A three-state model of the quadrupole moment Θ_zz of xenon difluoride, bounded by hand

Xenon difluoride, XeF₂, is linear, in the order F–Xe–F along z. It has F–Xe = 1.99 Å. Take the Coulomb Hamiltonian Ĥ of 10 electrons (34 more are frozen) in 8 orbitals: 2πg⁴ 6σg² 3πu⁴ of Hartree–Fock (RHF) in def2-TZVP (whose core potential replaces a further 28 electrons, not counted in the labels), and the span of their 3 most occupied MP2 natural virtuals. A is the quadrupole moment Θ_zz, ½Σq(3z² − r²) over all charges q, about the centre of nuclear charge (in ea₀²).

Keep only the RHF determinant Φ and the normalized parts 6σg² → 5σu² of ĤΦ and 2πg → 3πg of AΦ. In that order, rounding defines a finite model. With rows separated by semicolons, the energy above Φ's, in 0.01 Eh, is
H = [0, 14, 0; 14, 98, 0; 0, 0, 125],
and A = −10.885 + 0.1B, with
B = [0, 0, 42; 0, 138, 0; 42, 0, 63].
Enclose ⟨B⟩ in the lowest eigenvector ψ of H, whose eigenvalue is E₀. Bounds are rounded outwards.

The bounds on s² and 2sΔ, and the second proof's energy U, are rounded up before they are used. Widths and the percentage come from the printed numbers.

Without its first row and column, H has Gershgorin discs that start at 98 and 125. By interlacing, its second eigenvalue is at least β = 98. The discs of B give −42 ≤ B ≤ 138. A trial vector with mean energy U and variance σ² is within an angle of ψ whose sine s obeys s² ≤ σ²/(σ² + (β − U)²). If B has mean b and variance Δ² in it, splitting ψ along and across it gives b − 2sΔ − s²(b + 42) ≤ ⟨B⟩ ≤ b + 2sΔ + s²(138 − b).

Φ itself has U = b = 0, σ² = 14² = 196 and Δ² = 42² = 1764. So s² ≤ 196/(196 + 98²) ≈ 0.0200, 2sΔ ≤ 11.9, and ⟨B⟩ lies in [−13, 15].

First-order perturbation theory gives (1, −14/98, 0/125), and 20 times that rounds to v = (20, −3, 0). Then v·v = 409, Hv = (−42, −14, 0) and Bv = (0, −414, 840), so U = −798/409 ≈ −1.951100, σ² = 1960/409 − U² ≈ 0.98538, b = 1242/409 ≈ 3.037 and Δ² = 876996/409 − b² ≈ 2135. So s² ≤ 0.98538/(0.98538 + 99.951²) ≈ 9.87×10⁻⁵, 2sΔ ≤ 0.919, and ⟨B⟩ lies in [2.1, 4.0].

Correcting each entry but the first by its residual over H_ii − U gives (20, −3 + 19.9/100, 0/127), and 5 times that rounds to v = (100, −14, 0). Then v·v = 10196, Hv = (−196, 28, 0) and Bv = (0, −1932, 4200), so U = −19992/10196 ≈ −1.9607689290, σ² = 39200/10196 − U² ≈ 3.0166×10⁻⁵, b = 27048/10196 ≈ 2.653 and Δ² = 21372624/10196 − b² ≈ 2089. So s² ≤ 3.0166×10⁻⁵/(3.0166×10⁻⁵ + 99.961²) ≈ 3.02×10⁻⁹, 2sΔ ≤ 0.00503, and ⟨B⟩ lies in [2.647, 2.658].

A second proof needs no gap. If H + λB − L is positive, its mean in ψ gives λ⟨B⟩ ≥ L − E₀ ≥ L − U, with U = −1.96076 from the last v. Each L is just under the lowest eigenvalue of H + λB, found numerically, at the best of 12 round λ of each sign. For λ = 0.001 and L = −1.95814 that matrix is [1.95814, 14, 0.042; 14, 100.09614, 0; 0.042, 0, 127.02114]. Eliminating from the last row up, exactly but shown rounded, leaves [1.958126, 14; 14, 100.09614], and finally 1.958126 − 14²/100.09614 ≈ 9×10⁻⁶. All pivots are positive, so ⟨B⟩ ≥ (−1.95814 + 1.96076)/0.001 = 2.62.

For λ = −0.001 and L = −1.96345 that matrix is [1.96345, 14, −0.042; 14, 99.82545, 0; −0.042, 0, 126.90045]. Eliminating from the last row up, exactly but shown rounded, leaves [1.963436, 14; 14, 99.82545], and finally 1.963436 − 14²/99.82545 ≈ 9×10⁻⁶. All pivots are positive, so ⟨B⟩ ≤ (−1.96345 + 1.96076)/(−0.001) = 2.69.

The first proof's best interval is 6.4 times narrower than the second's. Together they put ⟨B⟩ in [2.647, 2.658], and this model's ⟨A⟩ in [−10.6203, −10.6192] ea₀². Diagonalization (uncertified) gives E₀ = −1.96077, a second eigenvalue of 100.0 against β = 98, and ⟨B⟩ = 2.655, of whose size the width is 0.41%. With all ¹Ag states of these orbitals, ⟨A⟩ would be −10.51; the bounds cover neither the truncation nor the rounding.